Temple's bound with a proved gap for the cation of oxepin in the Hubbard model

The neutral parent is C₆H₆O, with the SMILES C1=CC=COC=C1. Its seven heavy atoms, numbered in that order, have one π orbital each, and the seven bonds are 1–2–…–7 and 1–7. The Hamiltonian is H = −t Σ hᵢⱼ + Σ εᵢnᵢ + U Σ nᵢ↑nᵢ↓, where hᵢⱼ = Σσ (c†ᵢσ cⱼσ + h.c.) hops along a bond. Here t = 1 and U = 1, so energies are in units of t. The site energy εᵢ is −2.5 on oxygen 5, and 0 elsewhere.

With seven π electrons and total spin 3/2, this finite lattice model has 392 multiplets, with energies E₀ ≤ E₁ ≤ …. We bound E₀ from both sides, using only products of the Hamiltonian with vectors.

Bounds are rounded outwards: lower ones (including Temple's ρ) down, and upper ones (the mean energies) up. Differences and percentages come from the printed numbers.

Temple's inequality says that a state with mean energy m and variance σ² gives E₀ ≥ m − σ²/(ρ − m), provided that m < ρ ≤ E₁. It follows from ⟨(H − E₀)(H − ρ)⟩ ≥ 0. A Ritz value for E₁ is an upper bound, so it can't serve as ρ. But the repulsion is positive, so no level Eⱼ falls as U grows, with the site energies held fixed, and at U = 0 all are known. The Hückel levels are −3.2041, −1.6899, −1.2470, −0.0634, 0.4450, 1.4574 and 1.8019. Listing their occupations from the lowest up, the free quartets begin:

level | occupations | energy
E₀ | 22111 | −10.6534
E₁ | 21211 | −10.2105
E₂ | 221101 | −9.6410
E₃ | 2211001 | −9.2965
E₄ | 212101 | −9.1981
E₅ | 221011 | −9.1326
E₆ | 21121 | −9.0269
E₇ | 2121001 | −8.8536
E₈ | 2210101 | −8.7881
E₉ | 12211 | −8.6963
E₁₀ | 212011 | −8.6897
E₁₁ | 21112 | −8.5185
E₁₂ | 2120101 | −8.3452
E₁₃ | 211201 | −8.0145

The free E₁ gives ρ = −10.211, but at U = 1 the best trial state has m = −9.149630, which is above it. So start from E₁₃ ≥ −8.015 and raise U in steps, with the start and the steps planned from the numerical low spectrum up to the final U. Eⱼ ≥ x means that at most j levels lie below x, so finding i of them in a window under x leaves at most j − i below the window, there and at all larger U. Residuals verify each value to 10⁻⁴ (<0.01 s in all, without the planning).

U | known | eigenvalues found below that | conclusion
0.2 | E₁₃ ≥ −8.015 | −8.0606, −8.1966 | E₁₁ ≥ −8.197
0.3 | E₁₁ ≥ −8.197 | −8.2290, −8.3008, −8.3414, −8.4093, −8.5348 | E₆ ≥ −8.535
0.4 | E₆ ≥ −8.535 | −8.5461, −8.5689, −8.6752 | E₃ ≥ −8.676
0.6 | E₃ ≥ −8.676 | −8.7295 | E₂ ≥ −8.730
1 | E₂ ≥ −8.730 | −8.7470 | E₁ ≥ −8.748

So ρ = −8.748 is valid at U = 1, whereas such a chain from E₁₁ or E₁₂ is estimated to end near −9.24 or −9.10. The trial states are Lanczos vectors grown from the free ground quartet, which has Σ⟨nᵢ↑nᵢ↓⟩ = 2×0.2204 + 2×0.1005 + 2×0.0753 + 0.7811 = 1.5735, and so m ≈ −10.6534 + 1×1.5735. The tridiagonal matrix begins with −9.08, −4.19, −3.62, −2.08, 0.18 on its diagonal and 0.54, 1.90, 2.44, 3.89 beside it. Lehmann's bound is Temple's for the vector of the same Krylov space that makes it highest. Widths are shares of the 0.0706 that m gains in all.

Lanczos steps | m ≥ E₀ | σ² | ρ − m | Temple | width | Lehmann | width
0 | −9.079 | 0.287 | 0.331 | −9.95 | 1234% | −9.95 | 1234%
1 | −9.137 | 0.0420 | 0.389 | −9.25 | 160% | −9.232 | 135%
2 | −9.146 | 0.0108 | 0.398 | −9.174 | 40% | −9.168 | 31%
3 | −9.1484 | 0.00478 | 0.4004 | −9.161 | 18% | −9.1558 | 10%
4 | −9.1491 | 0.00201 | 0.4011 | −9.1542 | 7.2% | −9.1521 | 4.2%
6 | −9.149577 | 0.000288 | 0.401577 | −9.15030 | 1.0% | −9.14999 | 0.58%
8 | −9.149630 | 0.000018 | 0.401630 | −9.149675 | 0.064% | −9.149662 | 0.045%

Taking E₀ ≈ −9.149630, after one step the upper bound is off by 0.013 and Temple's by 0.10. The inequality allows the admixed states to sit at ρ, 0.402 above E₀, while their typical excitation energy σ²/(m − E₀) is 0.0420/0.013 ≈ 3.2. Temple's last bound is −9.149675, and Lehmann's best gives −9.149662 ≤ E₀ ≤ −9.149630. This quartet is nondegenerate, with the next at least 0.401630 higher.